The ³M terms of f⁶ with contact repulsion: a test of Hund's first rule by pair counting

Six spin-½ fermions occupy the 14 states of one l = 3 shell, without spin–orbit coupling. With n_λ the number of pairs of orbital angular momentum λ,
H = 100 n₀ + 27 n₂ + 18 n₄ + 23 n₆,
scaled and rounded from a contact repulsion. Bound E, the lowest of the three ³M terms, and compare it with the term that Hund's rules pick.

Bounds are rounded outwards (lower ones down, upper ones up). Gaps and percentages come from the printed numbers.

Hund's term ⁷F occurs once and contains the determinant with m = 3, 2, 1, 0, −1, −2 up. That has n₁ = 15/7, n₃ = 5 and n₅ = 55/7, so E(⁷F) = 0.

Minimizing ⟨H⟩ over mean n_λ ≥ 0, under conditions that every state obeys, bounds E from below. Of the 15 pairs, spin 1 makes Y = n₁ + n₃ + n₅ = S(S + 1)/2 + 3·6·4/8 = 10 triplets. L = 9 fixes X = 2 n₁ + 6 n₂ + 12 n₃ + 20 n₄ + 30 n₅ + 42 n₆ at 90 + 6·4·12 = 378. So E ≥ 90.0, at n₃ = 11/9, n₄ = 5 and n₅ = 79/9. The squares of the charge and spin multipoles of rank k ≤ 6 can't be negative: G_k = 6 + 2 Σ R_k n_λ ≥ 0 and G′_k = 18 + 2 (Σ_(λ odd) − 3 Σ_(λ even)) R_k n_λ ≥ 0, with the 6j symbol R_k = 7(−1)^λ{3 3 λ; 3 3 k}. With v particles unpaired (the seniority), the quasi-spin Casimir gives n₀ = (6 − v)(10 − v)/28. The levels divide into 1 with v = 4 and 2 with v = 6, so n₀ ≤ 3/7.

Each step imposes the violated condition that raises the bound most.
1. G₂ = 6 + (60 n₀ + 45 n₁ + 19 n₂ − 10 n₃ − 30 n₄ − 25 n₅ + 25 n₆)/30 is −6.72 there. Imposing G₂ ≥ 0 gives E ≥ 97.5, at n₁ = 55/28, n₄ = 7/2, n₅ = 225/28 and n₆ = 3/2. In its place, G′₄ (which was −1.6) would give 91.7.
2. G₃ = 6 − (6 n₀ + 3 n₁ − n₂ − 3 n₃ − n₄ + 3 n₅ − n₆)/3 is −7/3 there. Imposing G₃ ≥ 0 gives E ≥ 99.0, at n₁ = 41/28, n₃ = 7/6, n₄ = 35/11, n₅ = 619/84 and n₆ = 20/11.
Now all 12 hold. The linear program's multipliers give a certificate, in which no term after the first is negative in this sector. Using Σ n_λ = 15,
H = 1090/11 + (1799/22) n₀ + (92/11) n₂ + (15/11) G₂ + (15/22) G₃ − (203/11) (Y − 10) + (5/44) (X − 378) ≥ 1090/11.

The best ³M vector in 5 determinants, with n_λ ≈ 4×10⁻⁶, 0.88, 0.36, 3.03, 1.81, 6.09, 2.83, gives E ≤ 107.4. Its excess of 8.4 over 99.0 comes from the certificate's terms (multiplier times value in the unrounded state), led by (92/11)·0.360 for n₂ (36%), (15/11)·2.02 for G₂ (33%) and (15/22)·3.72 for G₃ (30%). The other 1% is rounding. The linear program (2 ms) leaves a gap of 7.8% of 107.4, that vector's distance to ⁷F. For O cubic in the fermion operators, O†O + OO† ≥ 0 has no three-body part. These T1 and T2 conditions (80 ms) raise the bound to 104.6 (gap 2.6%).
So 104.6 ≤ E − E(⁷F) ≤ 107.4, with the lower bound from the run with T1 and T2, whose own certificate isn't printed. The ³M terms obey Hund's first rule, as the sum rules already show.

Lower and upper bounds on the lowest term of each of these types, measured from ⁷F:
term | how many | linear program | + T1, T2 | at most
³F | 9 | 90.2 | 97.2 | 100.6
³G | 7 | 91.1 | 98.0 | 101.8
³H | 9 | 92.2 | 98.9 | 103.1
³I | 6 | 93.6 | 100.0 | 103.0
³K | 6 | 95.2 | 101.4 | 104.2
³L | 3 | 97.0 | 102.9 | 110.7
³M | 3 | 99.0 | 104.6 | 107.4
³N | 1 | 101.3 | 106.5 | 108.9
³O | 1 | 103.8 | 108.9 | 109.8